An SU(N) antiferromagnet on a graph of six sites and ten bonds

Each site has one of N colours A, B, …, and Pᵢⱼ swaps two sites. Enclose the lowest eigenvalue E₀ of
  (a) H = P₁₂ + P₁₃ + P₂₃ + P₂₄ + P₃₄ + P₃₅ + P₃₆ + P₄₅ + P₄₆ + P₅₆, with N = 3
  (b) H = P₁₂ + P₁₃ + P₂₃ + P₂₄ + P₃₄ + P₃₅ + P₃₆ + P₄₅ + P₄₆ + P₅₆, with N = 4
  (c) H = P₁₂ + 4P₁₃ + P₂₃ + 3P₂₄ + P₃₄ + 4P₃₅ + 4P₃₆ + 4P₄₅ + 4P₄₆ + 4P₅₆, with N = 4
  (d) H = P₁₂ + 4P₁₃ + 2P₂₃ + 4P₂₄ + 2P₃₄ + 4P₃₅ + P₃₆ + P₄₅ + 2P₄₆ + P₅₆, with N = 3

Bounds are rounded outwards (lower ones down, upper ones up). Percentages come from the rounded numbers as printed.

(a) Each swap is ±1, so E₀ ≥ −10. A group of sites is classified by Young diagrams of at most N rows, written by their row lengths. The sum of the swaps of a new site with the group equals the content of the new box, its column minus its row (Jucys and Murphy). Too few colours forbid the lowest contents. All the swaps within a group add up to the sum of its contents. Split H into the left sides of
  P₁₂ + P₂₃ + P₂₄ ≥ −2: site 2's box has content at least 1 − N = −2
  P₃₄ + P₃₅ + P₃₆ + P₄₅ + P₄₆ + P₅₆ ≥ −2: the narrowest diagram has contents 0, −1, −2, 1
  P₁₃ ≥ −1
So E₀ ≥ −5.

For an upper bound, take the antisymmetric states of colours ABC on sites 1, 2 and 3; ABC on sites 4, 5 and 6. A swap is −1 within a group, and between groups its mean is the chance that the two colours agree. So ⟨H⟩ = −1 − 1 − 1 + 1/3 + 1/3 + 1/3 + 1/3 − 1 − 1 − 1 = −14/3 ≤ −4.6666.

Hence −5 ≤ E₀ ≤ −4.6666, a gap of 4.2% of the trial energy's depth below the spectrum's mean (at 10/3). Numerically (uncertified) E₀ ≈ −4.9032, so the upper bound has 71% of the slack.

(b) Each swap is ±1, so E₀ ≥ −10. The swaps of two new sites with a group add up to their two contents minus their own swap, which must be 1 if their boxes share a row and −1 if they share a column. Split H into the left sides of
  (1/2)(P₂₃ + P₃₅ + P₃₆ + P₂₄ + P₄₅ + P₄₆) ≥ −2: adding 3 and 4 to {2, 5, 6} gives at least 1 − 3 − 1 from (1, 1, 1), −2 − 3 + 1 from (2, 1), −1 + 0 − 1 from (3)
  (1/2)(P₁₃ + P₂₃ + P₃₄ + P₃₅ + P₃₆) ≥ −3/2: site 3's box has content at least −3
  (1/2)(P₂₄ + P₃₄ + P₄₅ + P₄₆) ≥ −3/2: site 4's box has content at least −3
  P₁₂ + (1/2)P₁₃ + P₅₆ ≥ −5/2
The shared terms add up: 1/2 + 1/2 = 1 for P₁₃, P₂₃, P₃₅, P₃₆, P₂₄, P₄₅, P₄₆, P₃₄. So E₀ ≥ −15/2 = −7.5.

For an upper bound, take the antisymmetric states of colours AB on sites 1 and 2; ABCD on sites 3, 4, 5 and 6. So ⟨H⟩ = −1 + 1/4 + 1/4 + 1/4 − 1 − 1 − 1 − 1 − 1 − 1 = −25/4 = −6.25.

Hence −7.5 ≤ E₀ ≤ −6.25, a gap of 14% of the trial energy's depth below the spectrum's mean (at 5/2). Numerically E₀ ≈ −6.9032, so the upper bound has 52% of the slack.

(c) Each swap is ±1, so E₀ ≥ −30. Split H into the left sides of
  (5/2)(P₃₅ + P₃₆ + P₄₅ + P₄₆) ≥ −10: adding 3 and 4 to {5, 6} gives at least −2 − 3 + 1 from (1, 1), −1 + 0 − 1 from (2)
  P₂₃ + P₃₅ + P₃₆ + P₂₄ + P₄₅ + P₄₆ ≥ −4: adding 3 and 4 to {2, 5, 6} gives at least 1 − 3 − 1 from (1, 1, 1), −2 − 3 + 1 from (2, 1), −1 + 0 − 1 from (3)
  (1/2)(P₁₃ + P₃₄ + P₃₅ + P₃₆) ≥ −3/2: site 3's box has content at least −3
  (1/2)(P₂₄ + P₃₄ + P₄₅ + P₄₆) ≥ −3/2: site 4's box has content at least −3
  P₁₂ + (7/2)P₁₃ + (3/2)P₂₄ + 4P₅₆ ≥ −10
Here 7/2 + 1/2 = 4 for P₁₃; 3/2 + 1 + 1/2 = 3 for P₂₄; 5/2 + 1 + 1/2 = 4 for P₃₅, P₃₆, P₄₅, P₄₆; 1/2 + 1/2 = 1 for P₃₄. So E₀ ≥ −27.

For an upper bound, take the antisymmetric states of colours AB on sites 1 and 2; ABCD on sites 3, 4, 5 and 6. So ⟨H⟩ = −1 + 4·(1/4) + 1/4 + 3·(1/4) − 1 + 4·(−1) + 4·(−1) + 4·(−1) + 4·(−1) + 4·(−1) = −20.

Hence −27 ≤ E₀ ≤ −20, a gap of 25% of the trial energy's depth below the spectrum's mean (at 15/2). Numerically E₀ ≈ −22.1729, so the lower bound has 69% of the slack.

(d) Each swap is ±1, so E₀ ≥ −22. Split H into the left sides of
  P₁₂ + P₁₃ + P₂₄ + P₃₄ ≥ −2: adding 1 and 4 to {2, 3} gives at least 1 − 2 − 1 from (1, 1), −1 + 0 − 1 from (2)
  P₃₄ + P₃₅ + P₄₆ + P₅₆ ≥ −2: adding 3 and 6 to {4, 5} gives at least 1 − 2 − 1 from (1, 1), −1 + 0 − 1 from (2)
  2(P₁₃ + P₂₃ + P₃₅) ≥ −4: site 3's box has content at least −2
  P₁₃ + P₃₅ + P₃₆ ≥ −2: site 3's box has content at least −2
  P₂₄ + P₄₅ + P₄₆ ≥ −2: site 4's box has content at least −2
  2P₂₄ ≥ −2
Here 2 + 1 + 1 = 4 for P₂₄; 1 + 2 + 1 = 4 for P₁₃, P₃₅; 1 + 1 = 2 for P₃₄, P₄₆. So E₀ ≥ −14.

For an upper bound, take the antisymmetric states of colours ABC on sites 1, 3 and 5; ABC on sites 2, 4 and 6. So ⟨H⟩ = 1/3 + 4·(−1) + 2·(1/3) + 4·(−1) + 2·(1/3) + 4·(−1) + 1/3 + 1/3 + 2·(−1) + 1/3 = −34/3 ≤ −11.3333.

Hence −14 ≤ E₀ ≤ −11.3333, a gap of 14% of the trial energy's depth below the spectrum's mean (at 22/3). Numerically E₀ ≈ −12.0261, so the lower bound has 74% of the slack.